A stack of three layers of electrons and holes

Fermions with the Coulomb interaction fill parallel planes, each with density 1/(πr_s²) and a neutralizing background in that plane, with no tunnelling. In Hartree units, we bound the ground-state energy per particle, ε, for d = 20, 50 and 100.

Layer | Height z | Charge | r_s | Flavours | Mass
1 | 0 | −1 | 40 | 2 | 1
2 | d | 1 | 40 | 2 | 1
3 | 3d | 1 | 40 | 4 | 5

Bounds on ε are rounded outwards (lower ones down, upper ones up). Gaps and the trial's gain come from the printed numbers.

A layer with ν flavours has kinetic energy at least t = 1/(ν m r_s²), and its Fermi sea has the exchange energy −8/(3π√ν r_s). From above, each layer is independently a sea, a polarized sea or a crystal (a polarized determinant of Gaussians on a triangular lattice). Let x be its share of the particles.

Layer | Share x | t | Exchange | Best state | Kinetic | Potential
1 | 1/3 | 0.0003125 | −0.0150 | crystal | 0.00205 | −0.02602
2 | 1/3 | 0.0003125 | −0.0150 | crystal | 0.00205 | −0.02602
3 | 1/3 | 0.0000312 | −0.0106 | crystal | 0.000778 | −0.02682
So Σxt = 0.000219 and ε ≤ −0.0246.

From below (Onsager, Lieb–Narnhofer), smear each charge of layer i, and its background, over a ball of radius Rᵢ, and let zᵢⱼ be the layers' distances. By Newton's theorem that can only lower repulsion, and leaves attraction alone if Rᵢ + Rⱼ ≤ zᵢⱼ. The smeared energy is positive, once the self-energies 3x/(5R) are added. A sheet's potential is −2πn|z|, so unsmearing the backgrounds costs xᵢ⟨|zᵢⱼ + h − h′| − zᵢⱼ⟩/r_s,j² for each ordered pair of layers, h and h′ being heights in their balls. Within a layer that's 18xR/(35r_s²). For hollow shells 3/5 and 18/35 become 1/2 and 2/3.

d = 20 | 1 | 2 | 3
R | 10 | 10 | 42.1
R/r_s | 0.25 | 0.25 | 1.1
self-energy | 0.020000 | 0.020000 | 0.004751
own background | 0.001071 | 0.001071 | 0.004511
Opposite charges about touch for 1–2 (10 + 10 ≤ 20). The overlap 2–3 (10 + 42.1 > 40) costs 0.000017. So ε ≥ 0.000219 − 0.044751 − 0.006653 − 0.000017, which certifies −0.0513.

d = 50 | 1 | 2 | 3
R | 25 | 25 | 43
R/r_s | 0.63 | 0.63 | 1.1
self-energy | 0.008000 | 0.008000 | 0.004651
own background | 0.002679 | 0.002679 | 0.004607
Opposite charges about touch for 1–2 (25 + 25 ≤ 50). No two layers' balls overlap. So ε ≥ 0.000219 − 0.020651 − 0.009965, which certifies −0.0304.

d = 100 | 1 | 2 | 3
R | 43 | 43 | 43
R/r_s | 1.1 | 1.1 | 1.1
self-energy | 0.004651 | 0.004651 | 0.004651
own background | 0.004607 | 0.004607 | 0.004607
No two layers' balls overlap. So ε ≥ 0.000219 − 0.013953 − 0.013821, which certifies −0.0276.

ε ≥ | d = 20 | d = 50 | d = 100
equal shells | −0.0540 (R = 10) | −0.0302 (R = 25) | −0.0287 (R = 35)
unequal shells | −0.0456 | −0.0297 | −0.0287
unequal balls | −0.0513 | −0.0304 | −0.0276
best gap/0.0248, the trial's gain over Σxt | 85% | 21% | 12%